Lattice gas on the Shastry–Sutherland lattice, with a hard core, V₇, V₈ and V₉′

The infinite Shastry–Sutherland lattice has sites (1,−2), (−2,−1), (2,1), (−1,2), repeated with periods (6,0) and (0,6), with metric R² = x² + y². Each site has an occupation n = 0 or 1, and H = Σ V nᵢnⱼ, counting each pair once, with couplings labelled by symmetry class. No two particles may form a pair of class 1, 2, 3, 4, 5 or 6.

class | R² | example | pairs per site
1 | 8 | (4,−1) to (2,1) | 1/2
2 | 10 | (2,1) to (−1,2) | 2
3 | 20 | (−2,−1) to (2,1) | 1
4 | 32 | (1,−2) to (5,2) | 1/2
5 | 34 | (1,−2) to (−4,1) | 2
6 | 36 | (−4,1) to (2,1) | 2
7 | 58 | (−5,−2) to (2,1) | 2
8 | 68 | (4,−1) to (−4,1) | 1
9′ | 72 | (−5,−2) to (1,4) | 1

Bound the least energy per site E₀ at each density θ from 0 to close packing, for (V₇, V₈, V₉′) = (−8, 7, 3), (20, 5, 4), (6, 2, 3), (12, 5, −7), (8, −7, 7) and (8, 5, 5).

With spatial averages θ = ⟨n⟩ and P = ⟨nᵢnⱼ⟩, the energy per site is E = 2V₇P₇ + V₈P₈ + V₉′P₉′. An inequality that holds in every state of a small cluster can be averaged over all the cluster's symmetry images. That makes it a linear constraint on these moments in any configuration, periodic or not. Below, a, b, c, … are the values on a cluster's sites, in order, and brackets give the classes of their pairs. Coexisting domains of two structures attain the chord between their points (θ, E). Kanamori's method proves a chord to be E₀ by writing E minus the chord as a sum of nonnegative terms.

For (−8, 7, 3), E = −16P₇ + 7P₈ + 3P₉′. A search of periodic cells suggests these structures, with moments (θ, P₇, P₈, P₉′):
I: the empty lattice; (0, 0, 0, 0); E = 0
II: particles only at (−2,−7), (2,1), (−5,4), (5,8), with periods (18,0), (0,18) (36-site cell); (1/9, 1/18, 0, 0); E = −8/9
III: particles only at (−7,−10), (4,−7), (−5,−2), (2,1), (10,5), (−1,8), (8,13), (1,16), with periods (18,0), (0,30) (60-site cell); (2/15, 1/15, 1/15, 0); E = −3/5
IV: particles only where 4x + y ≡ 0, 5 mod 15 (20-site cell); (3/20, 1/20, 1/10, 1/20); E = 1/20

On the 4-site cluster a (1,−2), b (4,−1), c (5,2), d (−2,5) [ab, ac, bc excluded; ad, cd in class 7; bd in 9′], the integer N = a+b+c−d has ⟨N⟩ = 2θ and ⟨N²⟩ = 4θ − 4P₇ − 2P₉′, so N(N−1) ≥ 0 gives L₁ = θ − 2P₇ − P₉′ ≥ 0.
Chord I–II is exact, as E + 8θ = 8L₁ + 7P₈ + 11P₉′ ≥ 0.
On the 10-site cluster a (−1,−4), b (1,−2), c (−2,−1), d (4,−1), e (−4,1), f (2,1), g (−1,2), k (5,2), l (1,4), m (−2,5), add these lines, whose means follow the arrows:
  −(a + b + c + d + e + f + g + l) → −8θ
  −km → −P₇
  al + de → 2P₈
  ak → P₉′
Over 21 allowed states the least sum is −1, so L₂ = 1 − 8θ − P₇ + 2P₈ + P₉′ ≥ 0.
Chord II–III is not proved: E − (13θ − 42/17) = (115/17)L₁ + (42/17)L₂ + (35/17)P₈ + (124/17)P₉′ ≥ 0 falls 7/51 short, at moments (2/17, 1/17, 0, 0) for which no structure was found.
On a (−1,−4), b (7,−2), c (5,2), d (1,4) [bc, cd excluded; ab, ad in 8; bd in a further class 9, with R² = 72; ac in 9′], N = b+c+d−a has ⟨N⟩ = 2θ and ⟨N²⟩ = 4θ − 4P₈ − 2P₉′ + 2P₉, so N(N−1) ≥ 0 gives θ − 2P₈ − P₉′ + P₉ ≥ 0. On a (1,−2), b (8,1), c (−1,2), d (1,4) [ac, ad, cd excluded; ab, bd in 7; bc in a further class 11, with R² = 82], N = a−b+c+d has ⟨N⟩ = 2θ and ⟨N²⟩ = 4θ − 4P₇ − 2P₁₁, so N(N−1) ≥ 0 gives θ − 2P₇ − P₁₁ ≥ 0. On a (−4,1), b (2,1), c (5,2), d (−1,8) [ab, bc excluded; ad, bd in 7; cd in 9; ac in 11], N = a+b+c−d has ⟨N⟩ = 2θ and ⟨N²⟩ = 4θ − 4P₇ − 2P₉ + 2P₁₁, so N(N−1) ≥ 0 gives θ − 2P₇ − P₉ + P₁₁ ≥ 0. Adding these three cancels P₉ and P₁₁ and leaves L₃ = 3θ − 4P₇ − 2P₈ − P₉′ ≥ 0.
Chord III–IV is exact, as E − (39θ − 29/5) = (1/2)L₁ + (29/5)L₂ + (23/10)L₃ ≥ 0.
On a (1,−2), b (−2,−1), c (4,−1), d (2,1), e (−1,2), f (5,2), g (1,4) [ab, ac, ad, ae, af, ag, bc, bd, be, bg, cd, ce, cf, cg, de, df, dg, ef, eg, fg excluded; bf in 7], N = a+b+c+d+e+f+g has ⟨N⟩ = 7θ and ⟨N²⟩ = 7θ + 2P₇, so (N−1)(N−2) ≥ 0 gives L₄ = 1 − 7θ + P₇ ≥ 0.
Also 3/20 − θ = (1/40)L₂ + (1/40)L₃ + (1/8)L₄, so IV is close-packed.

A linear program at fixed θ also bounds E₀, starting from the range that the one-site moment leaves each term alone (Fréchet's inequalities). The table gives its bound at the θ of II, III and IV as larger clusters are admitted, and the worst gap there, relative to |E| = 8/9 of II.

θ | 1/9 | 2/15 | 3/20 | gap
each term alone (Fréchet) | −16/9 | −32/15 | −12/5 | 276%
plus L on ≤ 4 sites | −8/9 | −16/15 | −6/5 | 141%
plus L on ≤ 7 sites | −8/9 | −16/15 | −6/5 | 141%
plus L on ≤ 10 sites | −8/9 | −3/5 | 1/20 | 0

For (20, 5, 4), E = 40P₇ + 5P₈ + 4P₉′. The candidates are:
I: θ = 0, E = 0
V: particles only at (−2,−7), (2,1), (−7,2), (7,10), with periods (18,0), (0,18) (36-site cell); (1/9, 0, 0, 0); E = 0
VI: particles only where x − y ≡ 1 mod 12 (8-site cell); (1/8, 0, 0, 1/8); E = 1/2
IV: θ = 3/20, E = 27/10

Chord I–V is exact, as E = 40P₇ + 5P₈ + 4P₉′ ≥ 0.
On a (1,−2), b (−2,−1), c (4,−1), d (−4,1), e (2,1), f (−1,2), g (5,2), k (1,4), l (−2,5), m (4,5), o (2,7), add:
  −2(a + b + c + e + f + g + k + l + m) → −18θ
  2(al + am + bg + gl) → 8P₇
  cd + co → 2P₈
  2cl → 2P₉′
  2bm − 2do → 0, in class 9
Over 26 allowed states the least sum is −2, so L₅ = 1 − 9θ + 4P₇ + P₈ + P₉′ ≥ 0.
Chord V–VI is exact, as E − (36θ − 4) = 4L₅ + 24P₇ + P₈ ≥ 0.
On (1,−2), (−1,2), (7,4) [ab excluded; bc in 8; ac in 9′], (a+b−c)(a+b−c−1) ≥ 0 gives L₆ = θ − P₈ − P₉′ ≥ 0.
Chord VI–IV is exact, as E − (88θ − 21/2) = L₁ + (21/2)L₅ + (11/2)L₆ ≥ 0.
So at chemical potential μ the ground state has θ = 1/9 for 0 < μ < 36 and θ = 1/8 for 36 < μ < 88. At θ = 3/20 the linear program's bound, with Fréchet's inequalities always kept, drops from 27/10 to 21/8 without L₅. No other single L matters there.

For (6, 2, 3), E = 12P₇ + 2P₈ + 3P₉′. The candidates are:
I: θ = 0, E = 0
V: θ = 1/9, E = 0
VII: particles only where x − y ≡ 1, 11 mod 24 (16-site cell); (1/8, 0, 1/8, 0); E = 1/4
IV: θ = 3/20, E = 19/20

Chord I–V is exact, as E = 12P₇ + 2P₈ + 3P₉′ ≥ 0.
Chord V–VII is exact, as E − (18θ − 2) = 2L₅ + 4P₇ + P₉′ ≥ 0.
On a (1,−2), b (−2,−1), c (4,−1), d (2,1), e (−1,2), f (5,2), g (1,4), k (−2,5) [ab, ac, ad, ae, af, ag, bc, bd, be, bg, bk, cd, ce, cf, cg, de, df, dg, dk, ef, eg, ek, fg, gk excluded; ak, bf, fk in 7; ck in 9′], N = a+b+c+d+e+f+g+k has ⟨N⟩ = 8θ and ⟨N²⟩ = 8θ + 6P₇ + 2P₉′, so (N−1)(N−2) ≥ 0 gives L₇ = 1 − 8θ + 3P₇ + P₉′ ≥ 0.
Chord VII–IV is exact, as E − (28θ − 13/4) = (9/4)L₅ + (1/4)L₆ + L₇ ≥ 0.
So θ = 1/9 for 0 < μ < 18 and θ = 1/8 for 18 < μ < 28.

For (12, 5, −7), E = 24P₇ + 5P₈ − 7P₉′. The candidates are:
I: θ = 0, E = 0
VI: θ = 1/8, E = −7/8
IV: θ = 3/20, E = 27/20

Chord I–VI is exact, as E + 7θ = 7L₆ + 24P₇ + 12P₈ ≥ 0.
Chord VI–IV is exact, as E − (89θ − 12) = 12L₁ + 12L₅ + 7L₆ ≥ 0.
So θ = 1/8 for −7 < μ < 89.

For (8, −7, 7), E = 16P₇ − 7P₈ + 7P₉′. The candidates are:
I: θ = 0, E = 0
VII: θ = 1/8, E = −7/8
IV: θ = 3/20, E = 9/20

Chord I–VII is exact, as E + 7θ = 7L₆ + 16P₇ + 14P₉′ ≥ 0.
On a (1,−2), b (−2,−1), c (4,−1), d (−4,1), e (2,1), f (−1,2), g (5,2), k (−5,4), l (1,4), m (−2,5), o (4,5), p (2,7), r (−1,8), add:
  d + k + p + r − 2(a + b + c + e + f + g + l + m + o) → −14θ
  2(am + ao + bg + gm) − (dr + ek + er + kp) → 4P₇
  −(cd + cp) → −2P₈
  2cm → 2P₉′
  2bo − (ak + gr) → 0, in class 9
Over 46 allowed states the least sum is −2, so L₈ = 1 − 7θ + 2P₇ − P₈ + P₉′ ≥ 0.
Chord VII–IV is exact, as E − (53θ − 15/2) = (1/2)L₅ + (1/2)L₆ + 7L₈ ≥ 0.
So θ = 1/8 for −7 < μ < 53.

For (8, 5, 5), E = 16P₇ + 5P₈ + 5P₉′. The candidates are:
I: θ = 0, E = 0
V: θ = 1/9, E = 0
IV: θ = 3/20, E = 31/20

Chord I–V is exact, as E = 16P₇ + 5P₈ + 5P₉′ ≥ 0.
On a (2,−5), b (−1,−4), c (5,−4), d (1,−2), e (−2,−1), f (4,−1), g (−4,1), k (2,1), l (−1,2), m (5,2), o (1,4), p (7,4), r (4,5), add:
  −(b + d + e + f + g + k + l + m + o) → −9θ
  ce + em → 2P₇
  bo + fg + lp − cp → 2P₈
  ag + bm → 2P₉′
  gm − cr → 0, in class 11
  cg − ap → 0, in a further class 13, with R² = 106
Over 49 allowed states the least sum is −1, so L₉ = 1 − 9θ + 2P₇ + 2P₈ + 2P₉′ ≥ 0.
Chord V–IV is not proved: E − ((279/7)θ − 655/147) = (12/49)L₂ + (575/147)L₅ + (44/147)L₉ + (12/49)P₉′ ≥ 0 falls 4/147 short, at moments (1/7, 1/21, 2/21, 0) for which no structure was found.
At θ = 3/20 the linear program's bound drops from 31/20 to 91/60 without L₂. No other single L matters there.

The searches whose results were kept took 0.5 s, with candidate clusters and inequalities already listed.